Lattice gas on the Shastry–Sutherland lattice, with V₁, V₂, V₄, V₅ and V₆

The infinite Shastry–Sutherland lattice has sites (1,−2), (−2,−1), (2,1), (−1,2), repeated with periods (6,0) and (0,6), with metric R² = x² + y². Each site has an occupation n = 0 or 1, and H = Σ V nᵢnⱼ, counting each pair once, with couplings labelled by symmetry class.

class | R² | example | pairs per site
1 | 8 | (4,−1) to (2,1) | 1/2
2 | 10 | (2,1) to (−1,2) | 2
4 | 32 | (1,−2) to (5,2) | 1/2
5 | 34 | (1,−2) to (−4,1) | 2
6 | 36 | (−4,1) to (2,1) | 2

Bound the least energy per site E₀ at each density θ from 0 to 1/2, for (V₁, V₂, V₄, V₅, V₆) = (20, 14, −2, −6, −7), (12, 4, −1, 2, 1) and (5, −1, −4, −2, 3).

With spatial averages θ = ⟨n⟩ and P = ⟨nᵢnⱼ⟩, the energy per site is E = (1/2)V₁P₁ + 2V₂P₂ + (1/2)V₄P₄ + 2V₅P₅ + 2V₆P₆. An inequality that holds in every state of a small cluster can be averaged over all the cluster's symmetry images. That makes it a linear constraint on these moments in any configuration, periodic or not. Below, a, b, c, … are the values on a cluster's sites, in order, and brackets give the classes of their pairs. Coexisting domains of two structures attain the chord between their points (θ, E). Kanamori's method proves a chord to be E₀ by writing E minus the chord as a sum of nonnegative terms.

For (20, 14, −2, −6, −7), E = 10P₁ + 28P₂ − P₄ − 12P₅ − 14P₆. A search of periodic cells suggests these structures, with moments (θ, P₁, P₂, P₄, P₅, P₆):
I: the empty lattice; (0, 0, 0, 0, 0, 0); E = 0
II: particles only where y ≡ 1, 5 mod 9 (12-site cell); (1/3, 0, 0, 1/3, 1/6, 1/6); E = −14/3
III: particles only where x ≡ 2 mod 3 (4-site cell); (1/2, 0, 1/4, 0, 1/4, 1/2); E = −3

On the triangle a (−4,1), b (2,1), c (1,4) [bc in class 2; ac in 5; ab in 6], the integer N = b+c−a has ⟨N⟩ = θ and ⟨N²⟩ = 3θ + 2P₂ − 2P₅ − 2P₆, so N(N−1) ≥ 0 gives L₁ = θ + P₂ − P₅ − P₆ ≥ 0.
On the 4-site cluster a (−2,−1), b (2,−5), c (2,1), d (−4,1) [da in 1; ab in 4; bc, cd in 6], one of a = b, b = c, c = d, d ≠ a must fail. Their failure rates obey (2θ − 2P₄) + 2(2θ − 2P₆) + (1 − 2θ + 2P₁) ≥ 1, or L₂ = 2θ + P₁ − P₄ − 2P₆ ≥ 0.
Chord I–II is exact, as E + 14θ = 12L₁ + L₂ + 9P₁ + 16P₂ ≥ 0.
On (2,1), (−1,2), (1,4) [bc in 1; ab, ac in 2], (a+b+c−1)(a+b+c−2) ≥ 0 gives L₃ = 1 − 3θ + P₁ + 2P₂ ≥ 0.
Chord II–III is exact, as E − (10θ − 8) = 12L₁ + L₂ + 8L₃ + P₁ ≥ 0.

So at chemical potential μ the ground state has θ = 1/3 for −14 < μ < 10. A linear program at fixed θ also bounds E₀, starting from the range that the one-site moment leaves each term alone (Fréchet's inequalities). The table gives its bound at the θ of II and III as larger clusters are admitted, and the worst gap there, relative to the 53/9 by which II beats a random arrangement with the same θ, which has E = 11/9.

θ | 1/3 | 1/2 | gap
each term alone (Fréchet) | −9 | −27/2 | 178%
plus L on ≤ 3 sites | −5 | −7/2 | 8.5%
plus L on ≤ 4 sites | −14/3 | −3 | 0

For (12, 4, −1, 2, 1), E = 6P₁ + 8P₂ − (1/2)P₄ + 4P₅ + 2P₆. The candidates are:
I: θ = 0, E = 0
IV: particles only where x − y ≡ 1, 2 mod 9 (12-site cell); (1/6, 0, 0, 1/6, 0, 0); E = −1/12
V: particles only where x + y ≡ 1, 11 mod 12 (8-site cell); (1/4, 0, 0, 0, 0, 0); E = 0
II: θ = 1/3, E = 5/6
VI: particles only where 3x + y ≡ 1, 11 mod 12 (8-site cell); (1/2, 0, 1/4, 0, 1/4, 0); E = 3

On (1,−2), (5,2) [in class 4], L₄ = ⟨b(1−a)⟩ = θ − P₄ ≥ 0.
Chord I–IV is exact, as E + (1/2)θ = (1/2)L₄ + 6P₁ + 8P₂ + 4P₅ + 2P₆ ≥ 0.
On a (1,−2), b (−2,−1), c (4,−1), d (2,1), e (−1,2), f (5,2), g (1,4), add these lines, whose means follow the arrows:
  a − (b + c + d + e + g) → −4θ
  cd + eg → 2P₁
  ab + ac + ad + be + de + dg → 6P₂
  −2af → −2P₄
  bg + ce + cg → 3P₅
  2ef + ag + bc → 4P₆
  bd − ae → 0, in a further class 3, with R² = 20
Over 2⁷ states the least sum is −1, so L₅ = 1 − 4θ + 2P₁ + 6P₂ − 2P₄ + 3P₅ + 4P₆ ≥ 0.
Chord IV–V is exact, as E − (θ − 1/4) = (1/4)L₅ + (11/2)P₁ + (13/2)P₂ + (13/4)P₅ + P₆ ≥ 0.
On a (−4,1), b (2,1), c (−1,2), d (1,4) [cd in 1; ac, bc, bd in 2; ad in 5; ab in 6], N = a+b+c+d has ⟨N⟩ = 4θ and ⟨N²⟩ = 4θ + 2P₁ + 6P₂ + 2P₅ + 2P₆, so (N−1)(N−2) ≥ 0 gives L₆ = 1 − 4θ + P₁ + 3P₂ + P₅ + P₆ ≥ 0.
On a (4,−1), b (2,1), c (−1,2), d (1,4) [ab, cd in 1; bc, bd in 2; ac, ad in 5], N = a+b+c+d has ⟨N⟩ = 4θ and ⟨N²⟩ = 4θ + 4P₁ + 4P₂ + 4P₅, so (N−1)(N−2) ≥ 0 gives L₇ = 1 − 4θ + 2P₁ + 2P₂ + 2P₅ ≥ 0.
On a (1,−2), b (4,−1), c (2,1), d (−1,2), e (5,2), f (1,4), add:
  −2(b + c + d + f) → −8θ
  2(bc + df) → 4P₁
  2(cd + cf) + ab + ac + be + ce → 8P₂
  −2ae → −2P₄
  2(bd + bf) → 4P₅
  2(af + de) → 4P₆
Over 2⁶ states the least sum is −2, so L₈ = 1 − 4θ + 2P₁ + 4P₂ − P₄ + 2P₅ + 2P₆ ≥ 0.
Chord V–II is exact, as E − (10θ − 5/2) = L₆ + L₇ + (1/2)L₈ + 2P₁ + P₂ ≥ 0.
On a (5,−4), b (1,−2), c (7,−2), d (4,−1), e (2,1), f (−1,2), g (5,2), k (1,4), add:
  −(a + b + c + f + g + k) − 2(d + e) → −10θ
  ac + de + fk → 3P₁
  ad + bd + be + cd + dg + ef + eg + ek → 8P₂
  −bg → −P₄
  ag + bc + bk + fg → 4P₆
Over 2⁸ states the least sum is −3, so L₉ = 3 − 10θ + 3P₁ + 8P₂ − P₄ + 4P₆ ≥ 0.
Chord II–VI is exact, as E − (13θ − 7/2) = 2L₇ + (1/2)L₉ + (1/2)P₁ ≥ 0.
So θ = 1/6 for −1/2 < μ < 1, θ = 1/4 for 1 < μ < 10 and θ = 1/3 for 10 < μ < 13. At θ = 1/2 the linear program's bound, with Fréchet's inequalities always kept, drops from 3 to 9/4 without L₇ and 11/4 without L₉. No other single L matters there.

For (5, −1, −4, −2, 3), E = (5/2)P₁ − 2P₂ − 2P₄ − 4P₅ + 6P₆. The candidates are:
I: θ = 0, E = 0
VII: particles only at (4,−7), (−4,−5), (−7,−4), (1,−2), (10,−1), (2,1), (5,2), (−5,4), (−2,5), (8,7), (−1,8), (7,10), with periods (18,0), (0,18) (36-site cell); (1/3, 0, 1/9, 1/3, 1/9, 0); E = −4/3
VI: θ = 1/2, E = −3/2

On a (1,−2), b (4,−1), c (−1,2), d (5,2), e (1,4), add:
  2b + a + d → 4θ
  2ce → 2P₁
  −(ab + bd) → −2P₂
  −2ad → −2P₄
  −2(bc + be) → −4P₅
  2(ae + cd) → 4P₆
Over 2⁵ states the least sum is 0, so L₁₀ = 2θ + P₁ − P₂ − P₄ − 2P₅ + 2P₆ ≥ 0.
Chord I–VII is exact, as E + 4θ = 2L₁₀ + (1/2)P₁ + 2P₆ ≥ 0.
On the sites of L₂, one of a = b, b ≠ c, c ≠ d, d ≠ a must fail. Their failure rates obey (2θ − 2P₄) + 2(1 − 2θ + 2P₆) + (1 − 2θ + 2P₁) ≥ 1, or L₁₁ = 1 − 2θ + P₁ − P₄ + 2P₆ ≥ 0.
On (1,−2), (−1,2), (5,2) [ab in 3; ac in 4; bc in 6], (b+c−a)(b+c−a−1) ≥ 0 gives θ − P₄ + P₆ − P₃ ≥ 0. On a (1,−2), b (−2,−1), c (−4,1), d (2,1), e (1,4) [bc in 1; ab, ad, de in 2; bd in 3; ac, be, ce in 5; ae, cd in 6], N = b+c+d−a−e has ⟨N⟩ = θ and ⟨N²⟩ = 5θ + 2P₁ − 6P₂ − 6P₅ + 4P₆ + 2P₃, so N(N−1) ≥ 0 gives 2θ + P₁ − 3P₂ − 3P₅ + 2P₆ + P₃ ≥ 0. Adding these two cancels P₃ and leaves L₁₂ = 3θ + P₁ − 3P₂ − P₄ − 3P₅ + 3P₆ ≥ 0.
On the sites of L₉, add:
  −(a + c + f + k) → −4θ
  2(ac + fk) → 4P₁
  ad + cd + ef + ek → 4P₂
  −2bg → −2P₄
  −(ae + ce + df + dk) → −4P₅
  2(ag + bc + bk + fg) → 8P₆
Over 2⁸ states the least sum is −2, so L₁₃ = 1 − 2θ + 2P₁ + 2P₂ − P₄ − 2P₅ + 4P₆ ≥ 0.
Chord VII–VI is exact, as E − (−θ − 1) = (1/2)L₁₁ + L₁₂ + (1/2)L₁₃ ≥ 0.
So θ = 1/3 for −4 < μ < −1. At θ = 1/2 the linear program's bound drops from −3/2 to −53/32 without L₁₁ and −2 without L₁₂. No other single L matters there.

The searches whose results were kept took 0.6 s.